Levels of a power plus a logarithm, bounded by its classical partition function

In the continuum in three dimensions, H = −∇² + V(r) (ħ = 1, mass ½), with V(r) = r + ln r. Bound the lowest level E for ℓ = 0, 1, 2, 6, 7, 8 and 10, from integrals of the Boltzmann factor e^(−tV). Errors, in brackets, are relative to the kinetic energy.

Bounds are rounded outwards (lower ones down, upper ones up). Errors come from the printed numbers, unless stated otherwise.

Dividing out r^ℓ makes each of these levels a ground state in D = 3 + 2ℓ dimensions. There the classical partition function is Z = cJ/t^(D/2), with J = ∫r^(D−1) e^(−tV) dr and c = 2^(1−D)/Γ(D/2). Golden–Thompson gives e^(−tE) ≤ Z for every t (Symanzik's bound). One can instead bound the kinetic energy by the density's entropy (log-Sobolev), and then use Gibbs' variational principle. That raises the bound to E ≥ (D ln(e/2) − ln Z)/t, which is exact for an oscillator. For comparison, Hardy's inequality gives E ≥ min[V + 0.25(D − 2)²/r²]. From above, ψ = e^(−tV/2) has the energy ⟨V⟩ + 0.25t²⟨V′²⟩, where V′ = 1/r + 1. Integrals are enclosed in interval arithmetic, and errors are measured from the middle of a validated node count's interval.

For ℓ = 0, D = 3, c = 1/(2√π) and 2.566 < E < 2.567, with a kinetic energy near 1.14.
- Hardy's inequality gives the minimum of V + 0.25/r², at r ≈ 0.57, so E ≥ 0.77 (158%).
- Symanzik, at t = 1.5: J ≈ 0.4824 and ln Z ≈ −2.603, so E ≥ 1.73 (73%).
- Log-Sobolev, at t = 1.3: J ≈ 0.5817, so tE is at least about 0.921 + 2.201, and E ≥ 2.40 (15%). Numerically, Gibbs' step causes 87% of the unrounded error.
- The trial state, at t = 0.7496: ⟨V⟩ ≈ 3.863 and ⟨V′²⟩ ≈ 3.9936, so E ≤ 4.43 (163%).

The log-Sobolev bound in the other sectors:
ℓ | c | t | J | ln Z | lower
1 | 1/(12√π) | 1.7 | 0.4658 | −5.148 | 3.93 (6.9%)
2 | 1/(120√π) | 2 | 0.75000 | −8.0736 | 5.110 (4.4%)
6 | 1/(17297280√π) | 2.8 | 228.43 | −19.5293 | 8.618 (1.7%)
7 | 1/(518918400√π) | 2.9 | 2441.6 | −21.8893 | 9.346 (1.4%)
8 | 1/(17643225600√π) | 3 | 30378 | −24.2813 | 10.037 (1.2%)
10 | 1/(28158588057600√π) | 3.3 | 3050400 | −30.3406 | 11.332 (1.0%)

The other two lower bounds, the trial state's upper bound, and the true level with its uncertified kinetic energy:
ℓ | Hardy | Symanzik | trial state | E between | ⟨T⟩
1 | 2.88 (78%) | 3.08 (64%) | 4.61 (39%) | 4.032 and 4.033 | 1.48
2 | 4.25 (53%) | 4.11 (61%) | 5.56 (21%) | 5.1874 and 5.1875 | 1.77
6 | 8.02 (24%) | 7.08 (58%) | 8.84 (6.4%) | 8.6640 and 8.6641 | 2.73
7 | 8.78 (21%) | 7.69 (58%) | 9.55 (5.5%) | 9.3875 and 9.3876 | 2.94
8 | 9.49 (19%) | 8.27 (58%) | 10.23 (4.9%) | 10.0757 and 10.0758 | 3.14
10 | 10.83 (15%) | 9.35 (57%) | 11.50 (3.8%) | 11.3672 and 11.3673 | 3.53

Hardy beats Symanzik for ℓ = 2, 6, 7, 8 and 10, but never beats log-Sobolev here.